Building the Kantorovich potential of five electrons on 10 sites of a square lattice

A finite lattice model has five electrons, at most one per site. The sites are A (1,0), B (2,0), C (1,1), D (2,1), E (3,1), F (0,2), G (1,2), H (2,2), J (3,2), K (3,3):

    A B
    C D E
  F G H J
        K

The Coulomb pair energy 36/r is rounded to w = 36, 25, 18, 16, 13, 12, 11, 10 at squared distances r² = 1, 2, 4, 5, 8, 9, 10, 13. The mean occupations are ρ = A 0.25, B 0.4, C 0.75, D 0.95, E 0.45, F 0.15, G 0.65, H 0.9, J 0.4, K 0.1. A plan is a mixture of configurations (lists of occupied sites) with these means, and V is the least mean repulsion of any plan. No quantum state with these occupations has less.

The pair energies are
   B  C  D  E  F  G  H  J  K
A 36 36 25 16 16 18 16 13 10
B    25 36 25 13 16 18 16 11
C       36 18 25 36 25 16 13
D          36 16 25 36 25 16
E             11 16 25 36 18
F                36 18 12 11
G                   36 18 16
H                      36 25
J                         36

Given any potential u on the sites, call a configuration's repulsion minus its sum of u its net energy. If c is the lowest of the 252 net energies, averaging gives V ≥ c + Σ u_i ρ_i. Start from the Hartree potential Σ_{j≠i} w_ij ρ_j, rounded: u = A 107, B 109, C 119, D 127, E 112, F 94, G 115, H 118, J 111, K 89. The lowest are ADEFK, ADEGK, AEFHK, with c = 175 − 107 − 127 − 112 − 94 − 89 = −354, so V ≥ −354 + 579 = 225.

If every lowest configuration has at most k electrons in a set S, but ρ(S) > k, raising u on S by δ gains δ(ρ(S) − k), until a fuller configuration ties. Each step scans many sets for an S with a large gain. It lists the configurations that are lowest, then one that ties with them soonest and its present net energy.
1. S = CDGH has ρ = 3.25 but gets at most 2 from ADEFK, ADEGK, AEFHK. ADGHK has 3 there, at 223 − 107 − 127 − 115 − 118 − 89 = −333, so δ = 21. Now u = (107, 109, 140, 148, 112, 94, 136, 139, 111, 89), c = −396, V ≥ 251.25.
2. S = CDH has ρ = 2.6 but gets at most 2 from ADEGK, ADGHK, BCEGH. CDFHK has 3 there, at 221 − 140 − 148 − 94 − 139 − 89 = −389, so δ = 7. Now u = (107, 109, 147, 155, 112, 94, 136, 146, 111, 89), c = −410, V ≥ 255.45.
3. S = DEHJ has ρ = 2.7 but gets 2 from ADGHK, BCEGH, CDFHK. CDEFH has 3 there, at 246 − 147 − 155 − 112 − 94 − 146 = −408, so δ = 2. Now u = (107, 109, 147, 157, 114, 94, 136, 148, 113, 89), c = −414, V ≥ 256.85.
4. S = BDH has ρ = 2.25 but gets 2 from ADGHK, BCEGH, CDEFH, CDFHJ, CDFHK. BCDHK has 3 there, at 241 − 109 − 147 − 157 − 148 − 89 = −409, so δ = 5. Now u = (107, 114, 147, 162, 114, 94, 136, 153, 113, 89), c = −424, V ≥ 258.1.
5. S = DEGJ has ρ = 2.45 but gets at most 2 from ADGHK, BCDHK, BCEGH, CDEFH, CDFHJ, CDFHK. ADEGH has 3 there, at 249 − 107 − 162 − 114 − 136 − 153 = −423, so δ = 1. Now u = (107, 114, 147, 163, 115, 94, 137, 153, 114, 89), c = −426, V ≥ 258.55.
6. S = BDEHJ has ρ = 3.1 but gets at most 3 from ADEGH, ADGHJ, ADGHK, BCDGJ, BCEGH, CDEFH, CDEGH, CDFHJ. BCDHJ has 4 there, at 269 − 114 − 147 − 163 − 153 − 114 = −422, so δ = 4. Now u = (107, 118, 147, 167, 119, 94, 137, 157, 118, 89), c = −438, V ≥ 258.95.
7. S = BDFGHK has ρ = 3.15 but gets 3 from ADEGH, ADGHJ, BCDGJ, BCDHJ, BCEGH, CDEFH, CDEGH, CDFHJ. BCDGH has 4 there, at 289 − 118 − 147 − 167 − 137 − 157 = −437, so δ = 1. Now u = (107, 119, 147, 168, 119, 95, 138, 158, 118, 90), c = −441, V ≥ 259.1.

The lowest configurations can now be mixed into ρ, and such a plan attains the bound:
probability | configuration | repulsion | sum of u
0.2 | ADGHJ | 25 + 18 + 16 + 13 + 25 + 36 + 25 + 36 + 18 + 36 = 248 | 689
0.2 | CDEGH | 36 + 18 + 36 + 25 + 36 + 25 + 36 + 16 + 25 + 36 = 289 | 730
0.15 | CDEFH | 36 + 18 + 25 + 25 + 36 + 16 + 36 + 11 + 25 + 18 = 246 | 687
0.1 | BCDGJ | 25 + 36 + 16 + 16 + 36 + 36 + 16 + 25 + 25 + 18 = 249 | 690
0.1 | BCDHJ | 25 + 36 + 18 + 16 + 36 + 25 + 16 + 36 + 25 + 36 = 269 | 710
0.1 | BCDHK | 25 + 36 + 18 + 11 + 36 + 25 + 13 + 36 + 16 + 25 = 241 | 682
0.05 | ADEGH | 25 + 16 + 18 + 16 + 36 + 25 + 36 + 16 + 25 + 36 = 249 | 690
0.05 | BCDGH | 25 + 36 + 16 + 18 + 36 + 36 + 25 + 25 + 36 + 36 = 289 | 730
0.05 | BCEGH | 25 + 25 + 16 + 18 + 18 + 36 + 25 + 16 + 25 + 36 = 240 | 681
Hence V = 0.2·248 + 0.2·289 + 0.15·246 + 0.1·249 + 0.1·269 + 0.1·241 + 0.05·249 + 0.05·289 + 0.05·240 = 259.1, which is 30.5 below the mean field, Σ_{i<j} w_ij ρ_i ρ_j = 289.6. Relative to that 30.5, the gap was 112% initially, 12% after step 2, 3.3% after step 4 and 0.49% after step 6.

A state with this density exceeds V by its mean net energy above c. The next configurations are CDGHJ (1 above), BCDFH (2 above), BDGHJ (2 above), ADGHK (3 above), BCGHJ (3 above) and BDGHK (3 above). So any state with this density, quantum or classical, whose repulsion is at most 259.2 has at least 90% of its probability on the ten lowest ones.